Moment hierarchy for a compass-type model on the J₁–J₂ body-centred cubic lattice, K = (1, 1)

Spins 1/2 with Pauli matrices σ = (X, Y, Z) sit on the infinite J₁–J₂ body-centred cubic lattice. Its 3D cell has one site (A), and A(1,0,0) is A shifted by (1,0,0) cells. Each cell's seven bonds form two symmetry classes:
class 1, K₁ = 1: x-bonds A–A(1,0,0), A–A(0,1,0), A–A(0,0,1), A–A(1,1,1) (first neighbours, making a connected net)
class 2, K₂ = 1: y-bonds A–A(1,1,0), A–A(1,0,1), A–A(0,1,1) (second neighbours, making separate nets)
H = Σ K σᵞᵢσᵞⱼ counts each bond once. Here γ is the bond's own axis. Bound the ground-state energy per site, e.

Bounds and proved ranges are rounded outwards (lower ends down, upper ends up), and a tiny safety margin can shift even round values. Gaps and percentages come from the printed numbers.

Let k₁, k₂ be the means of ⟨σᵞσᵞ⟩ over each class. Then e = 4k₁ + 3k₂. Squares give a first bound. Products are symmetrized, so that anticommuting strings cancel, and a string outside H is bounded by ±1.
Call A site 0 and A(1,0,0), A(−1,0,0), A(0,1,0), A(0,−1,0), A(0,0,1), A(0,0,−1), A(1,1,1), A(−1,−1,−1), A(1,1,0), A(−1,−1,0), A(1,0,1), A(−1,0,−1), A(0,1,1), A(0,−1,−1) sites 1 to 14, with T₁ = X₀X₁+X₀X₂+X₀X₃+X₀X₄+X₀X₅+X₀X₆+X₀X₇+X₀X₈ and T₂ = Y₀Y₉+Y₀Y₁₀+Y₀Y₁₁+Y₀Y₁₂+Y₀Y₁₃+Y₀Y₁₄. For V = 10 + T₁ + T₂,
  0 ≤ V² = 100 + 20T₁ + 20T₂ + T₁² + 2T₁T₂ + T₂².
On average T₁ = 8k₁, T₂ = 6k₂, T₁² ≤ 64, T₁T₂ = 0 and T₂² ≤ 36, so 160k₁ + 120k₂ ≥ −200.
Multiplying by 0.025 gives e ≥ −5.0000.

Any state bounds e from above. These repeat a unit along the given cell vectors, perhaps with commuting or disjoint gates on top, so that interval arithmetic can evaluate them on the infinite lattice.
optimized unit | repeated by | e ≤
two unentangled spins | (1,1,0) (1,0,1) (0,1,1) | −4 + 10⁻⁶
two spins with 14 commuting gates exp(−iθSᶻSᶻ), one a bond, in local axes | (1,1,0) (1,0,1) (0,1,1) | −4.0928
one 16-site cluster | (2,2,0) (2,0,2) (0,2,2) | −4.0476
one 16-site cluster joined by four 4-site gates | (2,2,0) (2,0,2) (0,2,2) | −4.0632

The matrix ⟨P†Q⟩ over any list of operators is positive semidefinite in every state. A ground state averaged over symmetries keeps its energy, so entries can be equated under translations and 48 point operations, and many vanish or coincide by spin symmetries and time reversal. Optimizing over the remaining entries, or moments, is a semidefinite program, whose dual certificate is verified in interval arithmetic. The list is centred on A, with 1 included, and reach is the sum of an operator's sites' distances from the centre, in bonds. For example, with A, A(1,0,0), A(1,1,0), A(−1,0,0) as sites 0 to 3, the matrix's real part includes
P \ Q | X₀ | X₁ | X₃ | iZ₀Y₂
X₀ | 1 | k₁ | k₁ | k₂
X₁ | k₁ | 1 | ⟨X₁X₃⟩ | 0
X₃ | k₁ | ⟨X₁X₃⟩ | 1 | 0
iZ₀Y₂ | k₂ | 0 | 0 | 1

rung | operators added (how many) | moments | e ≥ | relative gap to −4.0928 | uncertified k₁, k₂ | seconds
1 | X, Y, Z to reach 1 (45); H's own bond strings to reach 1 (14) | 14 | −5.0001 | 22% | −0.80, −0.60 | <0.1
2 | X, Y, Z to reach 3 (525); H's own bond strings to reach 3 (160) | 209 | −5.0001 | 22% | −0.80, −0.60 | 0.6
3 | other Pauli strings on bonds to reach 2 (400) | 434 | −4.1125 | 0.48% | −0.96, −0.09 | 2
4 | products of spins two steps apart to reach 2 (945) | 1707 | −4.1053 | 0.31% | −0.97, −0.08 | 12

Starting from rung 3's −4.1125, each group of operators is either dropped or extended by one shell, and the extensions' gains were used to choose rung 4:
operators | e ≥ if dropped | next reach (how many) | moments | e ≥ if extended
X, Y, Z | −4.2009 | not run | – | –
H's own bond strings | −4.1125 | 4 (304) | 570 | −4.1125
other Pauli strings on bonds | −5.0001 | 3 (1280) | 1125 | −4.1097
products of spins two steps apart | absent | 2 (945) | 1707 | −4.1053
Dropping other Pauli strings on bonds costs most, 0.8876 or 4506% of that rung's gap. Of the extensions that were run, that of products of spins two steps apart gains most, 0.0072 or 37% of that rung's gap.

Rung 4 raises the −5.0000 worked out above to −4.1053, with a separate certificate that isn't printed. So −4.1053 ≤ e ≤ −4.0928, which is 0.0928 to 0.1053 below the unentangled state's −4. Minimizing and maximizing a mean under rung 3 and e ≤ −4.0928 bounds it too.
symmetry-averaged mean | rung 4, uncertified | best trial state | proved range
k₁ | −0.967 | −0.977 | −0.989 to −0.917
k₂ | −0.079 | −0.061 | −0.141 to −0.046

At other values of K₂, rung 3 and a state with commuting gates, its repeating unit and angles chosen afresh for each row, give these bounds, beside the rung's uncertified means:
K₂ | e ≥ | e ≤ | relative gap | k₁ | k₂
0.25 | −4.0065 | −4.0058 | 0.017% | −1.00 | −0.02
0.5 | −4.0260 | −4.0233 | 0.067% | −0.99 | −0.04
0.75 | −4.0601 | −4.0524 | 0.19% | −0.98 | −0.06
1.25 | −4.2010 | −4.1442 | 1.4% | −0.88 | −0.18
1.5 | −4.6542 | −4.6152 | 0.85% | −0.13 | −0.92
2 | −6.0992 | −6.0850 | 0.23% | −0.06 | −0.98